Bottom of the lowest band, from local energies, in a base-centred orthorhombic lattice with space group Cmcm

A particle in the infinite continuum has H = −∇² + V, where

V = 1.5 C₁ − 2 C₂
C₁ = cos x cos y
C₂ = cos x sin y sin z

The coordinates are the phases bᵢ·r of the conventional cell's reciprocal basis, so ∇² = ∂x² + 1.5∂y² + 2∂z², with energies in units of ħ²b₁²/2m. Reciprocal vectors G = (h, j, l) have integer entries with h + j even, and |G|² = h² + 1.5j² + 2l². Bound the least energy E₀, which is measured from V's mean.

Bounds and percentage ranges are rounded outwards (lower limits down, upper ones up). Percentages come from the printed numbers.

Term by term V ≥ −(1.5×1 + 2×1) = −3.5, and subdividing the cell proves V ≥ v = −2.51. To improve on E₀ ≥ −2.51, write H = (∇ + ∇S)†·(∇ + ∇S) + ε, with S real and periodic. Here ε = V + ∇²S − |∇S|² is the local energy of exp(−S). The first term is nonnegative and annihilates exp(−S), so min ε ≤ E₀ ≤ max ε (Barta).

Build S from C₁ and C₂. Each symmetrized wave C below has −∇²C = tC, so its coefficient in ∇Cᵢ·∇Cⱼ is that in CᵢCⱼ times (tᵢ + tⱼ − t)/2.

wave | t | size at most
C₁ | 2.5 | 1
C₂ | 4.5 | 1
C₃ = cos 2x | 4 | 1
C₄ = cos 2y | 6 | 1
C₅ = sin 2y sin z | 8 | 1
C₆ = cos 2z | 8 | 1
C₇ = cos 2x cos 2y | 10 | 1
C₈ = cos 2x sin 2y sin z | 12 | 1
C₉ = cos 2x cos 2z | 12 | 1
C₁₀ = cos 2y cos 2z | 14 | 1
C₁₁ = cos 2x cos 2y cos 2z | 18 | 1

C₁² = 1/4 + (1/4) C₃ + (1/4) C₄ + (1/4) C₇, so |∇C₁|² = 5/8 + (1/8) C₃ − (1/8) C₄ − (5/8) C₇
C₁C₂ = (1/4) C₅ + (1/4) C₈, so ∇C₁·∇C₂ = −(1/8) C₅ − (5/8) C₈
C₂² = 1/8 + (1/8) C₃ − (1/8) C₄ − (1/8) C₆ − (1/8) C₇ − (1/8) C₉ + (1/8) C₁₀ + (1/8) C₁₁, so |∇C₂|² = 9/16 + (5/16) C₃ − (3/16) C₄ − (1/16) C₆ + (1/16) C₇ + (3/16) C₉ − (5/16) C₁₀ − (9/16) C₁₁

For S = s₁C₁ + s₂C₂, ε has mean −0.625 s₁² − 0.5625 s₂², and its terms include C₁ times 1.5 − 2.5 s₁ and C₂ times −2 − 4.5 s₂.

The coefficients 0.6 and −4/9 would make ∇²S cancel V. Tuned for a term-by-term estimate, S = 0.6 C₁ − 0.44 C₂ gives
ε = −0.3339 − 0.02 C₂ − 0.1055 C₃ + 0.0813 C₄ − 0.066 C₅ + 0.0121 C₆ + 0.2129 C₇ − 0.33 C₈ − 0.0363 C₉ + 0.0605 C₁₀ + 0.1089 C₁₁.
The waves add up to at most 1.0335 in size, so E₀ ≥ −1.368.

Tuned for the true minimum, S = 0.43 C₁ − 0.37 C₂ gives
ε = −0.19256875 + 0.425 C₁ − 0.335 C₂ − 0.06589375 C₃ + 0.04878125 C₄ − 0.039775 C₅ + 0.00855625 C₆ + 0.10700625 C₇ − 0.198875 C₈ − 0.02566875 C₉ + 0.04278125 C₁₀ + 0.07700625 C₁₁.
At (0, π, π/2), ε ≈ −0.630, and subdivision proves −0.669 ≤ ε ≤ 0.55 everywhere.

Since min ε is concave in S, it can be maximized numerically, and then proved by subdivision. The listed waves join S in order of their terms' sizes in the last ε above. The shortfall is measured from the upper end of −0.32428 ≤ E₀ ≤ −0.32427, which Ritz's method and a Schur complement give in 699 fully symmetric functions (the ground state is positive, so it has that symmetry).

waves in S | rounded coefficients of C₁, C₂ | E₀ ≥ | relative shortfall | time
C₁ and C₂ | 0.43, −0.37 | −0.666 | 105% | 66 ms
+ C₇, C₈ | 0.53, −0.40 | −0.572 | 76% | 83 ms
+ C₃, C₄, C₁₁ | 0.53, −0.41 | −0.425 | 31% | 0.7 s
+ C₅, C₆, C₉, C₁₀ | 0.55, −0.43 | −0.382 | 18% | 0.5 s
+ 11 more from the previous row's ε | 0.57, −0.44 | −0.339 | 4.5% | 0.7 s
+ 22 more from the previous row's ε | 0.58, −0.44 | −0.3265 | 0.69% | 1.8 s

Second-order perturbation theory gives −1.5²×(1/4)/2.5 − 2²×(1/8)/4.5 ≈ −0.33611, which is provably too low, by 3.6% to 3.7% of |E₀|.

Scale V by λ, and compare the first row's bound and relative shortfall with those of the Schur complement on the 4 functions of least t, which lowers λV among the rest to a floor proved afresh for each λ. Barta's bounds use the unrounded coefficients.

λ | E₀ at most | floor of λV | rounded coefficients in S | Barta | Schur
0.25 | −0.0209578 | −0.626 | 0.14, −0.11 | −0.0559 (167%) | −0.0209615 (0.018%)
1 | −0.32427 | −2.51 | 0.43, −0.37 | −0.666 (105%) | −0.3281 (1.2%)
4 | −3.79 | −10.1 | 0.99, −1.0 | −5.11 (35%) | −5.34 (41%)
16 | −25.9 | −40.1 | 2.1, −2.4 | −28.6 (10%) | −40.3 (56%)

Barta's bound is the higher only at λ = 4 and 16.